An exciton in an anisotropic sheet

The reduced masses along x and y are 1 and 20. In effective atomic units H = ½p_x² + 0.025p_y² − 1/r. Enclose E, the second level with odd parity under x → −x and odd parity under y → −y, in the 2D continuum.

Bounds are rounded outwards (lower ones down, upper ones up). Gaps and percentages come from the printed numbers.

Lowering every inverse mass to 0.05 leaves a Coulomb level with n = 7/2, so E ≥ −1/(2·0.05·3.5²) ≥ −0.8164.

To prove E ≥ ε, show that H − ε has at most one negative eigenvalue. For a share t of the kinetic energy, write H − ε = [t(p² + λ²)/2 − 1/r] + W. The bracket is diagonal in the Sturmians, which are Coulomb functions with the common exponent λ and ⟨1/r⟩ = 1. Its entries are tλn − 1, with n = radial nodes + |m| + ½, so only the first few are negative. W is a sum of squares ‖Xψ‖². Projecting each Xψ on a few Sturmians can only lower it, and leaves a finite matrix (Bazley–Fox).

Take t = 0.05, λ = 2.8 and ε = −0.1961, so that W = 0.475p_x² + 0.0001. Drop the last term, which is positive. Let c₁ to c₉ be ψ's coefficients on (n, abs(m)) = (5/2, 2), (7/2, 2), (9/2, 2), (9/2, 4), (11/2, 2), (11/2, 4), (13/2, 2), (13/2, 4), (13/2, 6). The bracket is nonnegative on all others, and on these it gives
  −0.65c₁² − 0.51c₂² − 0.37c₃² − 0.37c₄² − 0.23c₅² − 0.23c₆² − 0.09c₇² − 0.09c₈² − 0.09c₉².
Projected on n ≤ 11/2, the term in p_x² adds
  1.653(c₁ + 0.4311c₂ − 0.04174c₃ − 0.6627c₄ − 0.07794c₅ − 0.2700c₆ − 0.04008c₇ − 0.1098c₈)²
  + 1.923(c₂ + (20√3/69)c₃ + (5√21/483)c₄ − (11√7/161)c₅ − 0.6262c₆ − (4√14/161)c₇ − 0.2546c₈)²
  + 2.024(c₃ + (√7/28)c₄ + (3√21/35)c₅ + (3√7/140)c₆ − (√42/35)c₇ − (3√35/35)c₈)²
  + 2.108(c₄ + (11/93)c₆ − (4√5/93)c₈ − (4√330/93)c₉)²
  + 1.596(c₅ + (√3/12)c₆ + (√2/2)c₇ + (√15/12)c₈)²
  + 0.8849(c₆ + (√5/5)c₈ + 0.2202c₉)²
  + 0.6650(c₇)²
  + 0.6650(c₈)²
  + 0.6650(c₉)².
The sum has the diagonal 1.00, 1.72, 2.14, 2.49, 1.75, 1.60, 1.46, 1.60, 1.90. Eliminating c₉ down to c₁ gives the pivots 1.90, 1.57, 1.23, 1.25, 0.854, 0.865, 0.400, −0.189, 0.208. With only one negative pivot, E ≥ −0.1961.

Now every square is projected on n ≤ N + 1 and abs(m) ≤ max abs(m) + 1. The upper bound is Rayleigh–Ritz's on n ≤ N, with its own λ, and both are checked in interval arithmetic.
N | max abs(m) | functions | λ | t | lower | upper | gap/binding | seconds, given λ
7/2 | 3 | 2 | 3.5 | 0.044 | −0.27 | −0.077 | 1.3 | 0.03
9/2 | 4 | 4 | 2.8 | 0.048 | −0.193 | −0.087 | 0.71 | 0.06
13/2 | 6 | 9 | 2.8 | 0.046 | −0.183 | −0.117 | 0.44 | 0.06
17/2 | 8 | 16 | 2.5 | 0.049 | −0.167 | −0.133 | 0.23 | 0.06
23/2 | 11 | 30 | 2.5 | 0.049 | −0.1560 | −0.1438 | 0.081 | 0.07
31/2 | 12 | 54 | 2.5 | 0.048 | −0.1522 | −0.1476 | 0.031 | 0.08
43/2 | 14 | 98 | 2.5 | 0.048 | −0.15089 | −0.1491 | 0.012 | 0.09
59/2 | 17 | 168 | 2 | 0.049 | −0.15042 | −0.14972 | 0.0047 | 0.1
83/2 | 21 | 310 | 2 | 0.049 | −0.150172 | −0.150070 | 6.8e-4 | 0.3
115/2 | 26 | 572 | 2.5 | 0.048 | −0.1501334 | −0.1501283 | 3.4e-5 | 1
The binding energy obeys 0.1501283 ≤ −E ≤ 0.1501334, and relative gaps use its lower end. The earlier lower bounds fall short of the best upper one by 444% (heaviest mass) and 31% (the worked projection).

At N = 83/2 and ε = −0.150172, W = 0.4755p_x² + 0.0005p_y² + 0.052172. Without the term in p_x², the bound is −0.83; without p_y², the bound is −0.1513.

Keeping only the lowest angular momenta, at N = 83/2 and the same λ, with t searched afresh:
max abs(m) | its weight in ψ at N = 115/2 (uncertified) | lower | upper
2 | 0.5690 | none found | −0.077
4 | 0.2319 | none found | −0.108
6 | 0.1079 | −0.178 | −0.127
8 | 0.0520 | −0.165 | −0.138
10 | 0.0234 | −0.1567 | −0.1447

The best Ritz function's moments (uncertified) are ⟨1/r⟩ ≈ 0.300, ⟨x²⟩ ≈ 16.2, ⟨y²⟩ ≈ 5.34, ⟨p_x²⟩ ≈ 0.197 and ⟨p_y²⟩ ≈ 2.06.

Other levels, bounded the same way:
sector | level | lower | upper | level − E ≥ | ≤
even in x, even in y | 1 | −7.2339 | −7.2244 | −7.0838 | −7.0742
even in x, odd in y | 1 | −1.56671 | −1.56668 | −1.41659 | −1.41654
odd in x, even in y | 1 | −0.37078 | −0.37077 | −0.22066 | −0.22063
odd in x, odd in y | 1 | −0.23917 | −0.23916 | −0.08905 | −0.08902

Varying the mass along y:
mass along y | binding at least | at most
6 | 0.09443 | 0.09444
14 | 0.13222 | 0.13223
20 | 0.15012 | 0.15014
28 | 0.16781 | 0.16790